The spin of six strongly repelling electrons on a seven-site cluster with 12 bonds

The seven sites have one orbital each, and the 12 bonds are 1–2–3–4–5–6, 1–3, 2–4, 2–6, 3–6, 3–7, 4–6 and 5–7. The Hamiltonian is H = −t Σ hᵢⱼ + U Σ nᵢ↑nᵢ↓, where hᵢⱼ = Σσ (c†ᵢσ cⱼσ + h.c.) hops along a bond. Here t = 1, so energies are in units of t.

This finite Hubbard model holds six electrons, and E(S) is its lowest energy with total spin S. Which spin does the ground state have at large U, and from which U on can that be proved?

Each U that suffices for the proof is rounded up, as are bounds marked ≤. Ratios come from the printed numbers.

The one-electron levels are −3.71596, −1.11219, −0.48525, 0.65392, 1, 1.28399 and 2.37549. The fully polarized state fills the lowest six, for an energy of −2.3755 at any U. There is one hole, and the product of the matrix elements −t is negative around the loop through sites 1, 2 and 3, so Nagaoka's sign condition fails. Let T be the hopping, P project on states with no doubly occupied site, and Q = 1 − P. At U = ∞ only PTP is left.

S | multiplets in P | in Q | lowest of T | lowest of PTP
0 | 35 | 455 | −10.6268 | −2.79464
1 | 63 | 525 | −9.4876 | −2.84758
2 | 35 | 105 | −7.3754 | −2.75882
3 | 7 | 0 | −2.3755 | −2.37549

The triplet wins at U = ∞, and since that state feels no repulsion, its energy E* ≈ −2.84758 is an upper bound at every U. For another spin, let γ be the height of PTP above E*, and κ the depth of T below E*, so that Q(H − E*)Q ≥ U − κ. With B = QTP, the Schur complement shows that this spin lies above E* once U > κ + ‖B(PTP − E*)⁻¹B†‖, and more crudely once U > κ + ‖B‖²/γ. For S = 0 the crude value is about 7.7792 + 25.116/0.05294. Keeping all of QHQ gives the exact U at which the spin passes E*. Each value is rounded up and verified (0.1 s in all), and covers every larger U. S = 3 has no states in Q, and stays above E*.

S | κ | γ | ‖B‖² | U that suffices: crude | with the resolvent | with all of QHQ
0 | 7.7792 | 0.05294 | 25.116 | 483 | 380 | 372
2 | 4.5278 | 0.08876 | 15.929 | 184 | 163 | 158

So the ground state is a triplet for every U ≥ 372. The crude test asks for 1.30 times that, and the resolvent for 1.02 times. The triplet's own energy is lower at finite U, and an upper bound found at one U holds for all smaller U. Using it in place of E* extends the proof a step at a time.

from U | E(1) ≤ | first other spin to reach it | proved down to U
372 | −2.8978 | 0 | 191
191 | −2.9454 | 0 | 131
131 | −2.9901 | 0 | 102
102 | −3.0304 | 0 | 83.9
83.9 | −3.0695 | 0 | 72
72 | −3.1059 | 0 | 63.7
63.7 | −3.1392 | 0 | 57.6
57.6 | −3.1697 | 0 | 52.9

Together these prove S = 1 for all U ≥ 52.9, where we stop. Uncertified values of E(S) − E*, for the spins that depend on U, are:

U | S = 0 | S = 1 | S = 2
10 | −1.861 | −1.671 | −1.208
20 | −0.937 | −0.898 | −0.596
50 | −0.344 | −0.370 | −0.190
100 | −0.144 | −0.186 | −0.051
200 | −0.045 | −0.093 | 0.019
500 | 0.014 | −0.037 | 0.061
1000 | 0.033 | −0.019 | 0.075

Other electron numbers N < 7 go the same way.

N | E* | other S | κ | γ | ‖B‖² | U with the resolvent | with all of QHQ
2 | −5.9848 (S = 0) | 1 | −1.1567 | 1.1567 | 0.00 | 0 | 0
3 | −6.3966 (S = 1/2) | 3/2 | −1.0832 | 1.0832 | 0.00 | 0 | 0
4 | −6.0935 (S = 1) | 0 | 3.5628 | 0.0949 | 22.24 | 182 | 175
4 | the same | 2 | −1.4340 | 1.4340 | 0.00 | 0 | 0
5 | −5.1293 (S = 1/2) | 3/2 | 3.2461 | 0.2255 | 17.34 | 74.4 | 68.3
5 | the same | 5/2 | −1.4698 | 1.4698 | 0.00 | 0 | 0